Anisotropic Rabi model with a Kerr term: seventh level of a sector

A doublet (σz = ±1, σ₊ = σ₋† = |↑⟩⟨↓|) couples to an untruncated oscillator a. In units of a's quantum,
H = a†a + 0.5σz + 0.02a†²a² + 1.5(aσ₊ + a†σ₋) + 0.2(a†σ₊ + aσ₋).
Enclose the seventh-lowest eigenvalue E among the states that H connects to |0,↓⟩ (no quanta).

Bounds are rounded outwards (lower ones down, upper ones up). Gaps come from the printed numbers.

aσ₊ annihilates |0,↓⟩, and a†σ₊ and a†σ₋ alternately generate |0,↓⟩, |1,↑⟩, |2,↓⟩, |3,↑⟩, |4,↓⟩, …. In this chain d(n) = ⟨n|H|n⟩ and β(n) = ⟨n−1|H|n⟩², counting sites from 0.
|2j,↓⟩: d(2j) = 2j − 0.5 + 0.02(2j)(2j−1) = 0.08j² + 1.96j − 0.5, β(2j) = 2.25(2j).
|2j+1,↑⟩: d(2j+1) = (2j+1) + 0.5 + 0.02(2j+1)(2j) = 0.08j² + 2.04j + 1.5, β(2j+1) = 0.04(2j+1).
Thus d = −0.5, 1.5, 1.54, 3.62, 3.74, 5.9, 6.1, 8.34, … and β = 0, 0.04, 4.5, 0.12, 9, 0.2, 13.5, 0.28, ….

For any weight q > 0, a link can lower the energy by at most qψ(n)² + (β/q)ψ(n−1)², by a completed square. So H ≥ diag R, with R(n) = d(n) − q(n) − β(n+1)/q(n+1) and q(0) = 0. For the tail, q(2j) = 0.4(2j) and q(2j+1) = 0.125(2j+1) give
R(2j) = 0.08j² + 1.96j − 0.5 − 0.4(2j) − 0.32 = 0.08j² + 1.16j − 0.82,
R(2j+1) = 0.08j² + 2.04j + 1.5 − 0.125(2j+1) − 5.625 = 0.08j² + 1.79j − 4.25.
Beyond site 14, R(n) ≥ R(15) = 12.2 ≥ x = 6.344, so there the pivots of H − x, eliminated inwards by p(n) = d(n) − x − β(n+1)/p(n+1), are at least q(n). From q(15) = 1.875, rounding down:
p(14): 10.796 − 0.6/1.875 → 10.476
p(13): 10.276 − 31.5/10.476 → 7.269
p(12): 7.796 − 0.52/7.269 → 7.724
p(11): 7.356 − 27/7.724 → 3.86
p(10): 4.956 − 0.44/3.86 → 4.842
p(9): 4.596 − 22.5/4.842 → −0.051
p(8): 2.276 + 0.36/0.051 → 9.334
p(7): 1.996 − 18/9.334 → 0.067
p(6): −0.244 − 0.28/0.067 → −4.424
p(5): −0.444 + 13.5/4.424 → 2.607
p(4): −2.604 − 0.2/2.607 → −2.681
p(3): −2.724 + 9/2.681 → 0.632
p(2): −4.804 − 0.12/0.632 → −4.994
p(1): −4.844 + 4.5/4.994 → −3.943
p(0): −6.844 + 0.04/3.943 → −6.834
With six negative pivots, Sylvester's law of inertia allows at most six levels below x, so E ≥ 6.344.

Cutting the chain after site 14 can only raise each level (Ritz). At x = 6.346, rounding up:
p(14): 10.794 → 10.794
p(13): 10.274 − 31.5/10.794 → 7.356
p(12): 7.794 − 0.52/7.356 → 7.724
p(11): 7.354 − 27/7.724 → 3.859
p(10): 4.954 − 0.44/3.859 → 4.84
p(9): 4.594 − 22.5/4.84 → −0.054
p(8): 2.274 + 0.36/0.054 → 8.941
p(7): 1.994 − 18/8.941 → −0.019
p(6): −0.246 + 0.28/0.019 → 14.491
p(5): −0.446 − 13.5/14.491 → −1.377
p(4): −2.606 + 0.2/1.377 → −2.46
p(3): −2.726 + 9/2.46 → 0.933
p(2): −4.806 − 0.12/0.933 → −4.934
p(1): −4.846 + 4.5/4.934 → −3.933
p(0): −6.846 + 0.04/3.933 → −6.835
Seven are negative, so E < 6.346.

Likewise, with more digits and enough sites to converge, for levels 1 to 8:
level | uncoupled | lower | upper
1 | −0.5 | −0.7200 | −0.7199
2 | 1.5 | −0.4145 | −0.4144
3 | 1.54 | 0.6575 | 0.6576
4 | 3.62 | 2.2995 | 2.2996
5 | 3.74 | 3.6471 | 3.6472
6 | 5.9 | 4.2086 | 4.2087
7 | 6.1 | 6.3450 | 6.3451
8 | 8.34 | 6.6901 | 6.6902
Levels 1 and 2 stay at least 0.305 apart.

Levels 6 to 8 have the mean spacing D ≈ 1.24. Each row is a separate certificate, whose pivots keep more digits than the worked ones.
last site kept | lower (pivots) | upper (chain cut there) | gap/D | time
6 | 1.84 (tail) | 9.70 | 6.3 | 4 ms
7 | 4.19 (tail) | 8.27 | 3.3 | 4 ms
9 | 5.43 | 6.70 | 1.0 | 5 ms
11 | 6.281 | 6.371 | 0.073 | 5 ms
14 | 6.3450006 | 6.3450061 | 4.4e-6 | 5 ms
16 | 6.3450051281 | 6.3450051334 | 4.3e-9 | 5 ms
(tail): set by the least R further out.

The uncertified eigenvector's largest weights are 49% on |9,↑⟩ and 47% on |10,↓⟩, with ⟨a†a⟩ ≈ 9.47 and ⟨σz⟩ ≈ 0.041.